Freezing one spin at a time: a lower bound for a 12-site piece of the triangular lattice in the Hubbard model

The sites, with one orbital each, lie on a triangular grid:

   1   2   3   4
 5       6   7   8   9
  10  11          12

The 17 nearest-neighbour bonds are 1–2–3–4, 6–7–8–9, 10–11, 1–5, 2–6, 3–6, 3–7, 4–7, 4–8, 5–10, 6–11, 8–12 and 9–12. The Hamiltonian is H = −t Σ hᵢⱼ + U Σ nᵢ↑nᵢ↓, where hᵢⱼ = Σσ (c†ᵢσ cⱼσ + h.c.) hops along a bond. Here t = −1 and U = 8, so energies are in units of |t|.

We bound E₀, the lowest energy of this finite lattice model with 12 electrons, from below using only 12×12 matrices.

Bounds are rounded outwards (lower ones down, upper ones up), unless marked “about”. Gaps and percentages come from the printed numbers.

The one-electron levels are −2.194, −1.897, −1.512, −1.167, −1, −0.646, −0.523, 0.762, 1.040, 1.593, 2.190 and 3.354, so 12 free electrons close a shell below a gap of 0.123. Minimizing the one-body part and the interaction separately gives about −16.83. From above, the best determinant found, which breaks spin symmetry with |n↑ − n↓| up to 0.97, gives −3.431 and a Lanczos vector of spin 0 over 853,776 determinants gives E₀ ≤ −4.522, a correlation energy of 1.091.

Every multiplet has a state with six electrons of each spin. Write H = H↑ + H↓, where H↑ has the up spins' one-body terms and half of the interaction. The down electrons don't move in H↑ (a Falicov–Kimball model), so its minimum is found by freezing them on six sites, raising those by 4, and filling the lowest six levels. H↓ has the same minimum. There are 924 patterns, in 672 symmetry classes, and all were bounded in interval arithmetic in 0.02 s. These are the lowest eight and the highest two. A bond is cut if just one of its ends holds a frozen electron.

frozen on | equivalent patterns | bonds cut | moving electrons there | energy ≥
{2, 4, 5, 7, 9, 11} | 2 | 14 | 0.56 | −3.0144
{1, 4, 6, 9, 10, 12} | 1 | 13 | 0.56 | −2.9585
{2, 5, 7, 9, 11, 12} | 1 | 13 | 0.55 | −2.9473
{1, 3, 6, 8, 9, 10} | 2 | 14 | 0.54 | −2.9072
{2, 3, 5, 8, 9, 11} | 2 | 13 | 0.56 | −2.9006
{2, 4, 5, 6, 9, 11} | 2 | 12 | 0.59 | −2.8730
{2, 5, 7, 8, 9, 11} | 2 | 13 | 0.54 | −2.8584
{2, 4, 5, 6, 9, 10} | 2 | 12 | 0.58 | −2.8573
{2, 3, 4, 6, 7, 11} | 1 | 4 | 0.38 | −1.0663
{3, 4, 7, 8, 9, 12} | 1 | 3 | 0.26 | −0.8162

With {2, 4, 5, 7, 9, 11} frozen, the filled levels are −1.298, −1.164, −0.722, −0.250, −0.008 and 0.429, and the next is 3.098. No pattern cuts more than its 14 bonds. Before rounding, the filled levels add up to the table's first energy, so E₀ ≥ 2×(−3.0144) = −6.0288. That closes 88% of the distance from −16.83 to the upper bound and leaves 138% of the correlation energy.

Nothing yet makes the frozen and the moving electrons share one density, as the two spins do at Sᶻ = 0 in any multiplet. Adding Σ wᵢ(nᵢ↑ − nᵢ↓) to H↑ and subtracting it from H↓ leaves H unchanged, and keeps the halves mirror images. A moving electron now pays wᵢ and a frozen one −wᵢ. The table gives mean densities per spin and site for the pattern above, each rounded on its own, and tuned values of w, with w₁ = 0.

equivalent sites | frozen | moving | trial state | w
1 | 0 | 0.92 | 0.50 | 0
2 | 1 | 0.13 | 0.50 | 0.02
3 | 0 | 0.90 | 0.50 | 0.02
4 | 1 | 0.05 | 0.49 | 0.02
5 | 1 | 0.08 | 0.50 | −0.08
6 | 0 | 0.87 | 0.50 | −0.13
7 | 1 | 0.10 | 0.50 | 0.04
8 | 0 | 0.89 | 0.50 | 0.1
9, 12 | 1/2 | 0.53 | 0.51 | 0.05
10 | 0 | 0.92 | 0.50 | −0.16
11 | 1 | 0.08 | 0.50 | −0.24

lowest patterns now | bonds cut | filled levels' sum ≥ | Σw over the pattern | energy ≥
{1, 3, 6, 8, 9, 10} | 14 | −3.0883 | −0.12 | −2.9683
{1, 2, 4, 7, 9, 10} | 12 | −2.9858 | −0.03 | −2.9558
{1, 4, 6, 9, 10, 12} | 13 | −3.1231 | −0.17 | −2.9531
{2, 4, 5, 7, 9, 12} | 12 | −2.8492 | 0.1 | −2.9492
{2, 4, 5, 7, 9, 11} | 14 | −3.1331 | −0.19 | −2.9431
{1, 2, 7, 8, 9, 10} | 11 | −2.8921 | 0.05 | −2.9421

So E₀ ≥ 2×(−2.9683) = −5.9366, and the gap shrinks by 6%, to 130% of the correlation energy. For other U and electron numbers N the same steps give:

U | N | a lowest pattern at w = 0 | bonds cut | E₀ ≥ | with tuned w | E₀ ≤ (determinant)
−4 | 12 | {1, 3, 6, 8, 9, 10} | 14 | −33.331 | −33.164 | −30.742
0.5 | 12 | {1, 2, 3, 5, 10, 11} | 5 | −15.561 | −15.448 | −15.304
2 | 12 | {2, 4, 5, 6, 7, 11} | 10 | −12.291 | −12.138 | −10.876
4 | 12 | {2, 4, 5, 7, 9, 11} | 14 | −9.331 | −9.190 | −6.505
16 | 12 | {2, 4, 5, 7, 9, 11} | 14 | −3.368 | −3.329 | −1.741
8 | 6 | {9, 10, 12} | 4 | −10.452 | −9.693 | −8.415
8 | 8 | {5, 9, 10, 12} | 4 | −11.483 | −10.984 | −8.305
8 | 10 | {1, 9, 10, 11, 12} | 6 | −10.720 | −9.736 | −6.531
8 | 14 | {2, 5, 6, 7, 8, 9, 11} | 11 | 5.755 | 6.045 | 9.100
8 | 16 | {1, 2, 5, 6, 7, 8, 10, 11} | 7 | 19.449 | 19.788 | 23.309
8 | 18 | {1, 2, 3, 4, 6, 7, 8, 9, 12} | 2 | 34.986 | 35.810 | 38.131